Ising model on the stacked triangular lattice, with J₁, J₂, Y and h

The infinite stacked triangular lattice consists of the integer points (x, y, z), with metric R² = x² + xy + y² + 2z². Each site has a spin σ = ±1, and H = Σ J σᵢσⱼ + Σ Y σᵢσⱼσₖσₗ − Σ h σᵢ, counting each pair once, with couplings labelled by symmetry class. Y acts on every image of the rhombus (0,0,0), (1,0,0), (0,1,0), (1,1,0) (3 per site).

class | R² | example | pairs per site
1 | 1 | (0,0,0) to (1,0,0) | 3
2 | 2 | (0,0,0) to (0,0,1) | 1

Bound the ground-state energy per site, E₀, for (J₁, J₂, Y, h) = (4, 2, 2, 9), (8, −3, 4, 4) and (3, 1, −1, 1).

With spatial averages M = ⟨σ⟩, C = ⟨σᵢσⱼ⟩ and U = ⟨σᵢσⱼσₖσₗ⟩, the energy per site is E = 3J₁C₁ + J₂C₂ + 3YU − hM. An inequality that holds in every state of a small cluster can be averaged over all the cluster's symmetry images. That makes it a linear constraint on these moments in any configuration, periodic or not. Below, a, b, c, … are the values on a cluster's sites, in order, and brackets give the classes of their pairs. Each step adds a constraint that the last optimum violates, and minimizes E again. The steps were picked from a wider search, with the final certificate known.

For (4, 2, 2, 9), E = −9M + 12C₁ + 2C₂ + 6U. Term by term, E ≥ −29 at the moments (M, C₁, C₂, U) = (1, −1, −1, −1).
On the pair a (0,0,0), b (1,0,0) [in class 1], L₁ = ⟨(1−a)(1−b)⟩ = 1 − 2M + C₁ ≥ 0. It was −2 at the last optimum; now linear programming gives E ≥ −20 at (0, −1, −1, −1).
On the equilateral triangle a (0,0,0), b (1,0,0), c (0,1,0) [all pairs in class 1], ⟨(a+b+c)²⟩ = 3 + 6C₁ ≥ 1, as the sum is odd, so L₂ = 1 + 3C₁ ≥ 0. It was −2; now E ≥ −15 at (1/3, −1/3, −1, −1).
On (0,0,0), (0,0,1) [in class 2], L₃ = ⟨(1−a)(1−b)⟩ = 1 − 2M + C₂ ≥ 0. It was −2/3; now E ≥ −41/3 at (1/3, −1/3, −1/3, −1).
On the rhombus a (0,0,0), b (1,0,0), c (0,1,0), d (1,1,0), add these lines, whose means follow the arrows:
  ab + ac + bd + cd → 4C₁
  2abcd → 2U
Over 2⁴ states the least sum is −2, so L₄ = 1 + 2C₁ + U ≥ 0. It was −2/3; now E ≥ −21/2 at (1/2, 0, 0, −1).
The certificate is E + 21/2 = (5/2)L₁ + 2L₃ + (19/4)L₄ + (5/4)(1 + U), in which no term is negative. From above, a search of periodic cells suggests σ = −1 only at (0,0,0), with periods (1,0,1), (1,0,−1), (0,2,0) (4-site cell). Per cell 6 of 12 and 2 of 4 pairs are antiparallel, which matches the optimum, so E₀ = −21/2.
Relative to the ordering energy (a uniformly random configuration’s energy minus this one’s), 21/2, the gap went 176%, 90%, 43%, 30%, 0, and dropping one constraint reopens it to 24% (L₁), 19% (L₃) or 30% (L₄). For general couplings the multipliers are (h − 2J₂)/2 on L₁, J₂ on L₃, (6J₁ + 2J₂ − h)/4 on L₄ and (12Y + h − 6J₁ − 2J₂)/4 on (1 + U). Varying J₂ alone, the proof holds for 0 ≤ J₂ ≤ 9/2. Below 0 the structure is beaten by σ = −1 only at (0,0,0), with periods (0,0,1), (2,0,0), (0,2,0) (4-site cell), with moments (1/2, 0, 1, −1). Above 9/2 it is beaten by σ = −1 only where x − y − z ≡ 0 mod 3 (3-site cell), with moments (1/3, −1/3, −1/3, −1/3).

For (8, −3, 4, 4), E = −4M + 24C₁ − 3C₂ + 12U. With L₁ to L₄, E ≥ −17 at (1/2, 0, 1, −1).
The certificate is E + 17 = 2L₁ + 11L₄ + 3(1 − C₂) + (1 + U). Take σ = −1 only at (0,0,0), with periods (0,0,1), (2,0,0), (0,2,0) (4-site cell). Per cell 6 of 12 and 0 of 4 pairs are antiparallel, which matches the optimum, so E₀ = −17.
Relative to the ordering energy, 17, dropping one constraint reopens the gap to 12% (L₁) or 43% (L₄). As C₁ = (1/2)L₄ − (1/2)(1 + U), any configuration within ε of E₀ has −(1/2)ε ≤ C₁ ≤ (1/22)ε.

For (3, 1, −1, 1), E = −M + 9C₁ + C₂ − 3U. With L₁ to L₄, E ≥ −7 at (0, −1/3, −1, 1).
The certificate is E + 7 = 3L₂ + (1/2)L₃ + (1/2)(1 + C₂) + 3(1 − U). Take σ = −1 only where y + z ≡ 0 mod 2 (2-site cell). Per cell 4 of 6 and 2 of 2 pairs are antiparallel, which matches the optimum, so E₀ = −7.
Relative to the ordering energy, 7, dropping one constraint reopens the gap to 86% (L₂) or 4.8% (L₃). The simpler choice of σ = +1 everywhere has moments (1, 1, 1, 1), so the certificate's nonzero terms are L₂ = 4 and 1 + C₂ = 2, and it lies 3·4 + (1/2)·2 = 13 above the lower bound.

The searches whose results were kept took 1 s.